How much frustration a ferromagnet on a bond-depleted face-centred cubic lattice survives, J = (−1, −1, J₃)

Spins 1/2 sit on an infinite face-centred cubic lattice with 1/9 of its bonds removed. Its 3D cell has three sites (A1, A2, B), and B(−1,0,0) is B shifted by (−1,0,0) cells. Each cell's 16 bonds form three symmetry classes:
class 1, J₁ = −1: A1–B, A1–B(−1,0,0), A1–B(0,−1,0), A1–B(−1,−1,0), A2–B, A2–B(−1,0,0), A2–B(0,1,0), A2–B(−1,1,0) (making sheets)
class 2, J₂ = −1: A1–A2(0,0,1), A1–A2(1,0,1), A1–A2(0,−1,1), A1–A2(1,−1,1) (making sheets)
class 3, J₃ > 0: A1–A1(1,0,0), A1–A1(0,1,0), A2–A2(1,0,0), A2–A2(0,1,0) (making sheets)
H = Σ J Sᵢ·Sⱼ counts each bond once, with ħ = 1. Bound J₃*, the largest J₃ at which the fully polarized state is a ground state.

Bounds are rounded outwards (lower ones down, upper ones up), and a tiny safety margin can shift even round values. Gaps and percentages come from the printed bounds.

Let p₁, p₂, p₃ average the singlet projector Π = 1/4 − S·S by class. A cell's energy exceeds the polarized state's by 8p₁ + 4p₂ − 4J₃p₃. Three spins obey aΠ₁₂ + bΠ₂₃ ≥ Π₁₃/(1/a + 1/b) for a, b > 0, like conductances in series. The path A1–B–A1(1,0,0) spans a class-3 bond. Sharing each ferromagnetic coupling among that path's symmetry copies gives 1 to each of its two class-1 bonds. So J₃* ≥ 1/(2 × 1) = 1/2.

To test a magnon, tilt the spins by small angles proportional to u = 1, 0, 0 on A1, A2, B, changing sign with each step along the first or second axis. A bond's Π is then proportional to (Δu)², and by class Σ(Δu)² is 4 × 1² = 4, 4 × 1² = 4 and 2 × 2² = 8. So J₃* ≤ (4 + 4)/8 = 1.

Each of these optimized states lies below the polarized one for J₃ over its entry, by interval arithmetic.
state | J₃* ≤
two magnons over 3000 nearby relative positions, with Bloch phases (0°, 0°, 0°) per cell | 0.980
six unentangled spins, repeated by (1,1,0) (1,−1,0) (0,1,1), with p₃ = 0.18 | 1.057
two 11-site and two 1-site clusters, repeated by (2,2,0) (2,−2,0) (1,0,1), with p₃ = 0.29 | 1.048
one 12-site cluster joined by two 4-site gates, repeated by (2,0,0) (1,0,1) (0,2,0), with p₃ = 0.36 | 1.030
A search for compact bound states of three or four magnons found none that beats one magnon.

Spread the coefficients of 8p₁ + 4p₂ − 4J₃p₃ over a cluster to make an operator W, perhaps with added terms whose weights cancel over equivalent places. If W ≥ 0, then summing its symmetry copies shows that no state lies below the polarized one, so J₃* ≥ J₃. Here are six of 50 clusters tried with tuned weights, each the best trade-off of bound and simplicity in its size range, except IV, picked as a weaker contrast:
I, A1 with four of its twelve neighbours and one further site: A1, A2(0,0,1), A2(1,0,1), A2(0,−1,1), A2(1,−1,1), B(0,0,1)
II, a tetrahedron with four of its 24 neighbours: A1, A1(0,1,0), A2(0,0,1), A2(1,0,1), B(−1,0,0), A1(−1,0,0), A1(−1,1,0), A2(−1,0,1)
III, a triangle with seven of its 21 neighbours and one further site: A1, B, A1(1,0,0), A2(1,0,1), A2(1,−1,1), B(0,−1,0), A1(0,1,0), A1(1,1,0), A1(0,−1,0), A1(1,−1,0), A2(1,1,1)
IV, B with its eight neighbours and two further sites: B, A1, A2, A1(1,0,0), A1(0,1,0), A2(1,0,0), A2(0,−1,0), A1(1,1,0), A2(1,−1,0), A1(0,0,−1), A2(1,0,1)
V, a class-3 bond with eight of its 18 neighbours and two further sites: A1, A1(1,0,0), A2(1,0,1), A2(1,−1,1), B, B(0,−1,0), A1(0,1,0), A1(0,−1,0), A1(1,1,0), A1(1,−1,0), A2(1,1,1), A2(1,−2,1)
VI, a tetrahedron with ten of its 24 neighbours: A1, A1(0,1,0), A2(0,0,1), A2(1,0,1), B(−1,0,0), A1(−1,0,0), A1(−1,1,0), A2(−1,0,1), A2(0,1,1), A2(0,−1,1), A2(1,1,1), A2(1,−1,1), B(0,0,1), B(0,1,1)
The table has the best J₃ at which a search by Newton's method certified each, to 0.001, with the number of free weights in brackets.
cluster | sites | equal weights | tuned weights | added pair terms | added four-site terms | gap relative to 0.980 | seconds
I | 6 | 0.749 | none free | none free | none free | 24% | <0.1
II | 8 | 0.749 | 0.861 (3) | none free | 0.861 (8) | 12% | 1
III | 11 | 0.798 | 0.887 (13) | 0.891 (21) | not run | 9.1% | 3
IV | 11 | 0.749 | none free | none free | none free | 24% | 0.2
V | 12 | 0.803 | 0.891 (7) | 0.895 (10) | not run | 8.7% | 3
VI | 14 | 0.816 | 0.902 (18) | 0.908 (37) | not run | 7.3% | 20

At J₃ = 0.89, number the sites of V from 1 to 12 and share out these weights evenly:
Π, class 1, total 8: 4.15 over 1–5, 1–6, 2–5, 2–6; 3.85 over 5–7, 5–9, 6–8, 6–10
Π, class 2, total 4: 2.35 over 1–3, 1–4, 2–3, 2–4; 0.83 over 3–7, 3–9, 4–8, 4–10; 0.82 over 7–11, 8–12, 9–11, 10–12
Π, class 3, total −3.56: −0.41 over 1–2; −2.3 over 1–7, 1–8, 2–9, 2–10; −0.33 over 3–4; −0.24 over 3–11, 4–12; −0.28 over 7–9, 8–10
Interval Cholesky factorization proves W ≥ 0.0012 outside the polarized multiplet, where it vanishes, so J₃* ≥ 0.89. The table's 0.891 comes from a separate certificate at that J₃, with the weights tuned to seven decimals.

The best lower bound is the table's entry for VI with added pair terms, whose certificate isn't printed. So 0.908 ≤ J₃* ≤ 0.980. Cluster VI closes 85% of the distance from 0.5 to 0.980. The softest single magnon found would put the threshold at 1.000, which the state of two magnons proves too high by at least 0.020.